Two-mode Rabi model: can a converged truncation be trusted?

A doublet (σz = ±1, σ₊ = σ₋† = |↑⟩⟨↓|) couples to untruncated oscillators a and b. In units of a's quantum,
H = a†a + b†b + 10σz + 1.04(ab + a†b†)(σ₊ + σ₋).
Among the states that H connects to |1,0,↓⟩ (one quantum in a, none in b), the lowest level seems to settle when a few are kept. Is that plateau the sector's ground energy?

Bounds are rounded outwards (lower ones down, upper ones up).

abσ₊ annihilates |1,0,↓⟩, and a†b†σ₊ and a†b†σ₋ alternately generate |1,0,↓⟩, |2,1,↑⟩, |3,2,↓⟩, |4,3,↑⟩, |5,4,↓⟩, …. In this chain d(n) = ⟨n|H|n⟩ and β(n) = ⟨n−1|H|n⟩², counting sites from 0.
|2j+1,2j,↓⟩: d(2j) = (2j+1) + 2j − 10 = 4j − 9, β(2j) = 1.0816(2j+1)(2j).
|2j+2,2j+1,↑⟩: d(2j+1) = (2j+2) + (2j+1) + 10 = 4j + 13, β(2j+1) = 1.0816(2j+2)(2j+1).
Thus d = −9, 13, −5, 17, −1, 21, 3, 25, … and β = 0, 2.1632, 6.4896, 12.9792, 21.632, 32.448, 45.4272, 60.5696, ….

Cut after sites 1, 2, 3, 4, 6 and 8, the chain gives the upper bounds −9.0978916, −9.1053952, −9.1065168, −9.1066661, −9.1066971 and −9.1066982.

Further along, a flat wave of alternating sign has about this energy:
n | (d(n) + d(n+1))/2 | β(n+1) | β(n+2) | mean d minus both √β
2 | 6 | 12.9792 | 21.632 | −2.25
4 | 10 | 32.448 | 45.4272 | −2.44
10 | 22 | 142.7712 | 168.7296 | −2.94
20 | 42 | 499.6992 | 547.2896 | −3.75
40 | 82 | 1862.5152 | 1953.3696 | −5.35
100 | 202 | 11142.6432 | 11363.2896 | −10.2
200 | 402 | 43915.1232 | 44352.0896 | −18.2
400 | 802 | 174356.0832 | 175225.6896 | −34.2
1000 | 2002 | 1084846.9632 | 1087014.4896 | −82.2

Far out, d grows as 4j and √β as 2.08j. Put the amplitudes 1, −1, … on the 40 sites from n = 2j, which have 39 links between them. The energy is (Σd − 2Σ√β)/40:
j | Σd | Σ√β ≥ | energy ≤
20 | 4800 | 2453.79 | −2.6
100 | 17600 | 8943.45 | −7.1
200 | 33600 | 17055.46 | −12.7
400 | 65600 | 33279.47 | −23.9
2000 | 321600 | 163071.47 | −113.5
Its leading term is (4 − 78·2.08/40)j ≈ −0.0560j, which tends to −∞. So H has no lower bound in this sector, and −9.1066982 is not a ground-state energy.

Longer cuts give −9.1066983 after site 90, −11.05 after site 150 and −22 after site 300.